Ground-state bootstrap of a loop of three Josephson junctions

Superconducting islands 1 and 2 and the ground, 0, are joined by the junctions 1–0, 1–2 (flux phase π/2) and 2–0. A junction of the default area, 1, has capacitance C and Josephson energy 4, in units of e²/2C. H = 4nᵀc⁻¹n + V, where c is the capacitance matrix in units of C, nⱼ = −i ∂/∂φⱼ counts Cooper pairs, with no cut-off, and
  V = −4 cos φ₁ − 4 cos φ₂ + 4 sin(φ₁ − φ₂).
Bound the ground energy E₀ on both sides.

Bounds, including derived ones, are rounded outwards (lower ones down, upper ones up). Gaps and growth factors come from the printed numbers.

Here c = [2, −1; −1, 2], so the charging energy is (8n₁² + 8n₁n₂ + 8n₂²)/3. The ground state is invariant under (φ₁, φ₂) → (−φ₂, −φ₁). For an angle θ, write i[H, θ] = 2κm with [θ, m] = i, and V′ = i[m, V]. The stationarity of m sin tθ is the recursion 2κt⟨m cos tθ m⟩ = ⟨V′ sin tθ⟩ − ½κt³⟨cos tθ⟩. For instance, at t = 1:
  θ = φ₁: κ = 8/3, m = n₁ + 0.5n₂, V′ = 4 sin φ₁ + 2 sin φ₂ + 2 cos(φ₁ − φ₂)
    ⟨m cos θ m⟩ = (6 − 4⟨cos φ₁⟩ + 3⟨sin φ₂⟩ − 6⟨cos 2φ₁⟩ − 3⟨cos(φ₁ + φ₂)⟩ + 3⟨cos(φ₁ − φ₂)⟩ + 3⟨sin(2φ₁ − φ₂)⟩)/16
  θ = φ₁ − φ₂: κ = 8/3, m = 0.5n₁ − 0.5n₂, V′ = 2 sin φ₁ − 2 sin φ₂ + 4 cos(φ₁ − φ₂)
    ⟨m cos θ m⟩ = (3⟨cos φ₁⟩ + 3⟨cos φ₂⟩ − 4⟨cos(φ₁ − φ₂)⟩ − 3⟨cos(2φ₁ − φ₂)⟩ − 3⟨cos(φ₁ − 2φ₂)⟩ + 6⟨sin(2φ₁ − 2φ₂)⟩)/16

For a real periodic F, H is the local energy ε = (H exp F)/exp F plus a positive form in the operators ∂ⱼ − ∂ⱼF. Take
  F = 0.6 cos φ₁ + 0.6 cos φ₂ − 0.6 sin(φ₁ − φ₂)
  ∂₁F = −0.6 sin φ₁ − 0.6 cos(φ₁ − φ₂)
  ∂₂F = −0.6 sin φ₂ + 0.6 cos(φ₁ − φ₂)
  ε = −1.44 − 2.4 cos φ₁ + 0.48 sin φ₁ − 2.4 cos φ₂ − 0.48 sin φ₂ + 0.48 cos 2φ₁ + 0.48 cos(φ₁ + φ₂) − 0.48 cos(φ₁ − φ₂) + 2.4 sin(φ₁ − φ₂) + 0.48 cos 2φ₂ − 0.48 sin(2φ₁ − φ₂) − 0.48 sin(φ₁ − 2φ₂) − 0.48 cos(2φ₁ − 2φ₂)
A sum of squares proves ε ≥ −6.31, so E₀ ≥ −6.31. With more harmonics,
  F = 0.76 cos φ₁ + 0.03 sin φ₁ + 0.81 cos φ₂ − 0.04 cos 2φ₁ − 0.81 sin(φ₁ − φ₂) − 0.04 cos 2φ₂ + 0.02 sin(φ₁ − 2φ₂) + 0.04 cos(2φ₁ − 2φ₂)
  ε = (−19111 − 13584 cos φ₁ + 7209 sin φ₁ − 11775 cos φ₂ − 6156 sin φ₂ + 2631 cos 2φ₁ + 456 sin 2φ₁ + 6156 cos(φ₁ + φ₂) + 243 sin(φ₁ + φ₂) − 6156 cos(φ₁ − φ₂) + 11775 sin(φ₁ − φ₂) + 3425 cos 2φ₂ − 1216 cos 3φ₁ − 48 sin 3φ₁ − 648 cos(2φ₁ + φ₂) + 243 cos(2φ₁ − φ₂) − 6156 sin(2φ₁ − φ₂) − 608 cos(φ₁ + 2φ₂) − 24 sin(φ₁ + 2φ₂) − 5313 sin(φ₁ − 2φ₂) − 1296 cos 3φ₂ + 64 cos 4φ₁ + 648 sin(3φ₁ − φ₂) + 64 cos(2φ₁ + 2φ₂) − 3425 cos(2φ₁ − 2φ₂) + 1134 sin(φ₁ − 3φ₂) + 64 cos 4φ₂ + 608 cos(3φ₁ − 2φ₂) + 24 sin(3φ₁ − 2φ₂) + 1134 cos(2φ₁ − 3φ₂) − 48 sin(φ₁ − 4φ₂) − 64 cos(4φ₁ − 2φ₂) − 1296 sin(3φ₁ − 3φ₂) − 76 cos(2φ₁ − 4φ₂) + 48 sin(3φ₁ − 4φ₂) + 64 cos(4φ₁ − 4φ₂))/7500
Now ε ≥ −5.9, so E₀ ≥ −5.9.

At level L, an operator O combines products of up to L of V's exponentials, and of up to L − 1 with one nⱼ. Every state has ⟨O†O⟩ ≥ 0, and the ground state is stationary and has ⟨O†[H, O]⟩ ≥ 0 too. The least and greatest ⟨H⟩ that they allow bound E₀, by exactly checked semidefinite duals. The gap is from the lower bound to the best trial energy, relative to the zero-point energy, E₀ − min V ≈ 4.89.

L | operators | lower, from ⟨O†O⟩ alone | lower | upper | gap | seconds
1 | 9 | −6.01 | −5.91 | none | 0.083 | 0.08
2 | 33 | −5.539 | −5.5138 | −4.03 | 0.0018 | 0.5
3 | 75 | −5.5100 | −5.504894 | −5.36 | 1.1×10⁻⁵ | 5

Trial states give E₀ ≤ −4.87 (a product state) and E₀ ≤ −5.504840 (all |nⱼ| ≤ 15). With constraints left out at level 2:

restriction | lower | distance from the best trial energy grows by
no exponential multiplies an nⱼ | −5.603 | ×11
only multiples of one term's angle | −5.518 | ×1.5
⟨O†[H, O]⟩ ≥ 0 only at level 1, stationarity kept | −5.536 | ×3.5
no new operator uses φ₁ or φ₂ | −5.71 | ×23
no new operator uses φ₁ − φ₂ | −5.535 | ×3.4

The constraints bound other means too. The last two columns are uncertified.

mean of | certified at level 2, with ⟨H⟩ ≤ the trial energy | an optimum of ⟨O†O⟩ ≥ 0 at level 1 | product state
cos φ₁ | [0.6410, 0.6476] | 0.65 | 0.68
sin(φ₁ − φ₂) | [−0.6483, −0.6400] | −0.65 | −0.47
n₁² | [0.548, 0.567] | 0.44 | 0.45
n₁n₂ | [−0.287, −0.271] | −0.22 | 0 within 10⁻⁴
cos(φ₁ − φ₂) | [0.3623, 0.3686] | 0.37 | 0.34

O = −0.9 cos φ₁ − sin φ₁ + 0.9 cos φ₂ − sin φ₂ has zero mean, ⟨O[H, O]⟩ ≤ 8.83 and ⟨O²⟩ ≥ 1.78, so E₁ − E₀ ≤ 4.961 (diagonalization gives 4.423). With a flux phase of 0 on junction 1–2 instead, level 2 and a trial state put E₀ in [−6.7097, −6.6997], lower by at least 1.19. With a flux phase of π on junction 1–2 instead, level 2 and a trial state put E₀ in [−2.9689, −2.9653], higher by at least 2.53. Second-order perturbation theory gives −9.00, which is provably too low. The harmonic approximation min V + ½Σω, with min V ≈ −10.392 and ω ≈ 5.26, 5.26, gives −5.132, which is provably too high.